The hyperfine ground state of a quantum dot with 53 nuclei

A spin 1/2, S₁, has H = Σ A S₁·I (model values, MHz) with 1 × ²⁷Al (I = 5/2, A = 30), 4 × ⁷⁵As (I = 3/2, A = 10), 6 × ⁷⁵As (I = 3/2, A = 8), 6 × ¹¹⁵In (I = 9/2, A = 6), 12 × ¹¹⁵In (I = 9/2, A = 5) and 24 × ¹¹⁵In (I = 9/2, A = 4). Bound the lowest energy E₀.

Bounds are rounded outwards (lower ones down, upper ones up), term by term in the sums for δ and for the coupled state. Errors come from the printed bounds.

E₀ is at least the sum of the minima of H's parts, and for spins a ≤ b a dot product lies between −a(b+1) and ab. Nucleus by nucleus, E₀ ≥ −30×(1/2)×(5/2 + 1) − 4×10×(1/2)×(3/2 + 1) − 6×8×(1/2)×(3/2 + 1) − 6×6×(1/2)×(9/2 + 1) − 12×5×(1/2)×(9/2 + 1) − 24×4×(1/2)×(9/2 + 1) = −690.5.

Call the groups' total spins S₂ to S₇. A star of bonds has no sign problem, so by Perron–Frobenius the ground state has each at its largest size, K = 5/2 for S₂, 4×3/2 = 6 for S₃, 6×3/2 = 9 for S₄, 6×9/2 = 27 for S₅, 12×9/2 = 54 for S₆ and 24×9/2 = 108 for S₇. Lieb–Mattis gives its total spin, S = |5/2 + 6 + 9 + 27 + 54 + 108 − 1/2| = 206. The collinear state gives E₀ ≤ −(1/2)×(30×5/2 + 10×6 + 8×9 + 6×27 + 5×54 + 4×108) = −535.5, and group by group E₀ ≥ −30×(1/2)×(5/2 + 1) − 10×(1/2)×(6 + 1) − 8×(1/2)×(9 + 1) − 6×(1/2)×(27 + 1) − 5×(1/2)×(54 + 1) − 4×(1/2)×(108 + 1) = −567.

Slice the couplings into nested layers, each with one coupling to a sum of spins S(…):
  20 S₁·S₂ ≥ −20×(1/2)×(5/2 + 1) = −35
  2 S₁·S(2,3) ≥ −2×(1/2)×(17/2 + 1) = −9.5
  2 S₁·S(2,3,4) ≥ −2×(1/2)×(35/2 + 1) = −18.5
  S₁·S(2,3,4,5) ≥ −1×(1/2)×(89/2 + 1) = −22.75
  S₁·S(2…6) ≥ −1×(1/2)×(197/2 + 1) = −49.75
  4 S₁·S(2…7) ≥ −4×(1/2)×(413/2 + 1) = −415
So E₀ ≥ −550.5.

For spin 1/2 and A > 0 the ground state has every group up and the central spin down, mixed with single flip-flops. Its energy is −ΣAK/2 − δ, where the secular equation reads δ = Σ A²K/(2ΣAK + 2δ − A). Here 2ΣAK = 2142 and A²K = 30²×5/2 = 2250, 10²×6 = 600, 8²×9 = 576, 6²×27 = 972, 5²×54 = 1350, 4²×108 = 1728. The right side falls with δ, so upper and lower bounds alternate, starting from half the largest A:
  δ ≤ 15 gives δ ≥ 2250/2142 + 600/2162 + 576/2164 + 972/2166 + 1350/2167 + 1728/2168 ≥ 1.05 + 0.277 + 0.266 + 0.448 + 0.622 + 0.797 = 3.46
  δ ≥ 3.46 gives δ ≤ 2250/2118.92 + 600/2138.92 + 576/2140.92 + 972/2142.92 + 1350/2143.92 + 1728/2144.92 ≤ 1.062 + 0.281 + 0.27 + 0.454 + 0.63 + 0.806 = 3.503
  δ ≤ 3.503 gives δ ≥ 2250/2119.006 + 600/2139.006 + 576/2141.006 + 972/2143.006 + 1350/2144.006 + 1728/2145.006 ≥ 1.0618 + 0.2805 + 0.269 + 0.4535 + 0.6296 + 0.8055 = 3.4999
  δ ≥ 3.4999 gives δ ≤ 2250/2118.9998 + 600/2138.9998 + 576/2140.9998 + 972/2142.9998 + 1350/2143.9998 + 1728/2144.9998 ≤ 1.0619 + 0.2806 + 0.2691 + 0.4536 + 0.6297 + 0.8056 = 3.5005
So E₀ ≥ −(2142/4 + 3.5005) = −539.0005, and E₀ ≤ −538.9999.

From above, couple spins of sizes a and b to c (a ⊗ b → c), step by step. In a coupled state Sᵢ acts as gᵢS(X) (projection theorem), with g = 1 at first. Joining X to Y adds the energy G times the product S(X)·S(Y), where G = Σ A gᵢgⱼ over the bonds between them:
  Align S(2…7) to 413/2: g = 5/413 for spin 5/2, 12/413 for spin 6, 18/413 for spin 9, 54/413 for spin 27, 108/413 for spin 54 and 216/413 for spin 108.
  S₁ with S(2…7), 1/2 ⊗ 413/2 → 206: product (42642 − 0.75 − 42848.75)/2 = −103.75, G = 30×(5/413) + 10×(12/413) + 8×(18/413) + 6×(54/413) + 5×(108/413) + 4×(216/413) = 306/59, energy < −538.09.
So E₀ ≤ −538.09, with S = 206.

Diagonalizing 7 states certifies −539.0002 ≤ E₀ ≤ −539.0001 MHz. Measured from the upper end, and relative to the 3.5001 that it gains below the collinear state, the errors are 4328% for nuclei, 800% for groups, 329% for layers, 0.011% for δ's lower bound on E₀ and 26% for the coupled state. At total Sᶻ = 206, ⟨Sᶻ⟩ ≈ −0.497 for S₁, 2.499 for S₂, 6.000 for S₃, 9.000 for S₄, 27.000 for S₅, 53.999 for S₆ and 107.999 for S₇.